A one-dimensional mixture of four Bose gases with contact repulsion

Spinless particles fill an infinite line, with ħ = 1, total density 1 and pair potentials λc δ(x − x′). We bound the ground-state energy per particle, E, at λ = 0.05, 0.1, 1 and 5.

Species | Density | Mass | c with A | c with B | c with C | c with D
A (boson) | 0.1 | 1 | 5 | 1 | 1 | 2
B (boson) | 0.4 | 2 | 1 | 5 | 1 | 4
C (boson) | 0.3 | 1.25 | 1 | 1 | 3 | 1
D (boson) | 0.2 | 1 | 2 | 4 | 1 | 4

Bounds on E and e(γ) are rounded outwards (lower ones down, upper ones up). Gaps come from the printed numbers.

A Lieb–Liniger gas of density n, inverse mass μ and coupling g has the energy density μn³e(γ)/2, with γ = g/(μn). Here e rises from γ at weak coupling to π²/3, and is enclosed from its integral equation, at the unrounded γ. The lowest state of any symmetry is bosonic, so this is a lower bound for any set of species that share μ and g. Split H into such pieces, where the μ's of those that hold a species add to at most its 1/mass, and the g's of those that hold a pair to at most its λc. The pieces' energies add to a lower bound.

λ | Piece | n | μ | g | γ | e(γ) ≥ | Energy
0.05 | ABCD | 1 | 0.17 | 0.05 | 0.294 | 0.2319 | 0.01971
0.05 | BD | 0.6 | 0.28 | 0.15 | 0.893 | 0.5855 | 0.01771
0.05 | A | 0.1 | 0.83 | 0.2 | 2.41 | 1.184 | 0.00049
0.05 | B | 0.4 | 0.05 | 0.05 | 2.50 | 1.211 | 0.00194
0.05 | C | 0.3 | 0.63 | 0.1 | 0.529 | 0.3836 | 0.00326
So E ≥ 0.0431. Unused coupling: AD 0.05.
0.1 | ABCD | 1 | 0.17 | 0.1 | 0.588 | 0.4189 | 0.03561
0.1 | BD | 0.6 | 0.28 | 0.3 | 1.79 | 0.9733 | 0.02943
0.1 | A | 0.1 | 0.83 | 0.4 | 4.82 | 1.738 | 0.00072
0.1 | B | 0.4 | 0.05 | 0.1 | 5.00 | 1.768 | 0.00283
0.1 | C | 0.3 | 0.63 | 0.2 | 1.06 | 0.6673 | 0.00568
So E ≥ 0.0742. Unused coupling: AD 0.1.
1 | ABCD | 1 | 0.35 | 1 | 2.86 | 1.313 | 0.2298
1 | AD | 0.3 | 0.5 | 1 | 6.67 | 2.003 | 0.0135
1 | BD | 0.6 | 0.15 | 2 | 22.2 | 2.773 | 0.0449
1 | A | 0.1 | 0.15 | 3 | 200 | 3.225 | 0.0002
1 | C | 0.3 | 0.45 | 2 | 14.8 | 2.564 | 0.0156
So E ≥ 0.304. Unused coupling: BB 2, BD 1.
5 | ABCD | 1 | 0.5 | 4.7 | 9.40 | 2.2664 | 0.5666
5 | ACD | 0.6 | 0.12 | 0.28 | 3.89 | 1.5612 | 0.0202
5 | AD | 0.3 | 0.376 | 5 | 44.3 | 3.0125 | 0.0153
5 | A | 0.1 | 0.004 | 15.02 | 37600 | 3.2884 | 7×10⁻⁶
5 | C | 0.3 | 0.18 | 10.02 | 186 | 3.2200 | 0.0078
5 | D | 0.2 | 0.004 | 10.02 | 12500 | 3.2884 | 0.0001
So E ≥ 0.610. Unused coupling: AB 0.3, AC 0.02, AD 0.02, BB 20.3, BC 0.3, BD 15.3, CD 0.02.

From above, a group of species shares one Lieb–Liniger wavefunction, with μ averaged over its particles and g over its pairs. Groups that overlap are independent, and add the mean field λc n n′ for each two of their species. Separate domains divide the line; n is then the density inside one, and its energy is weighted by its share.

λ | Group | Domain (share) | n | μ | g | γ | e(γ) ≤ | Energy
0.05 | A | 1 (1) | 0.1 | 1 | 0.25 | 2.50 | 1.212 | 0.00061
0.05 | BD | 1 (1) | 0.6 | 2/3 | 2/9 | 0.556 | 0.3996 | 0.02877
0.05 | C | 1 (1) | 0.3 | 0.8 | 0.15 | 0.625 | 0.4404 | 0.00476
Mean field adds 0.01450, so E ≤ 0.0487.
0.1 | A | 1 (1) | 0.1 | 1 | 0.5 | 5.00 | 1.7690 | 0.000885
0.1 | BD | 1 (1) | 0.6 | 2/3 | 4/9 | 1.11 | 0.69241 | 0.049854
0.1 | C | 1 (1) | 0.3 | 0.8 | 0.3 | 1.25 | 0.75584 | 0.008163
Mean field adds 0.029000, so E ≤ 0.0880.
1 | A | 1 (0.51) | 10/51 | 1 | 5 | 25.5 | 2.832 | 0.0054
1 | B | 1 (0.51) | 40/51 | 0.5 | 5 | 12.8 | 2.474 | 0.1522
1 | C | 2 (0.49) | 30/49 | 0.8 | 3 | 6.13 | 1.936 | 0.0871
1 | D | 2 (0.49) | 20/49 | 1 | 4 | 9.80 | 2.297 | 0.0383
Mean field adds 0.2009, so E ≤ 0.484.
5 | ACD | 1 (0.62) | 30/31 | 0.9 | 185/18 | 11.8 | 2.424 | 0.6129
5 | B | 2 (0.38) | 20/19 | 0.5 | 25 | 47.5 | 3.030 | 0.3357
So E ≤ 0.949.

Method | λ = 0.05 | λ = 0.1 | λ = 1 | λ = 5
E ≥, pieces of one species (0.04 s per λ) | 0.0200 | 0.0326 | 0.084 | 0.098
E ≥, pieces of up to two species (0.1 s) | 0.0387 | 0.0660 | 0.221 | 0.310
E ≥, pieces of up to three species (0.2 s) | 0.0429 | 0.0736 | 0.283 | 0.488
E ≥, pieces of up to four species (0.2 s) | 0.0431 | 0.0742 | 0.304 | 0.610
E ≤, all independent | 0.0506 | 0.0937 | 0.695 | 3.149
E ≤, one group | 0.0523 | 0.0969 | 0.536 | 0.977
E ≤, all apart | 0.0810 | 0.1456 | 0.659 | 1.024
E ≤, best grouping | 0.0487 | 0.0880 | 0.484 | 0.949
best gap/upper bound | 11% | 16% | 37% | 36%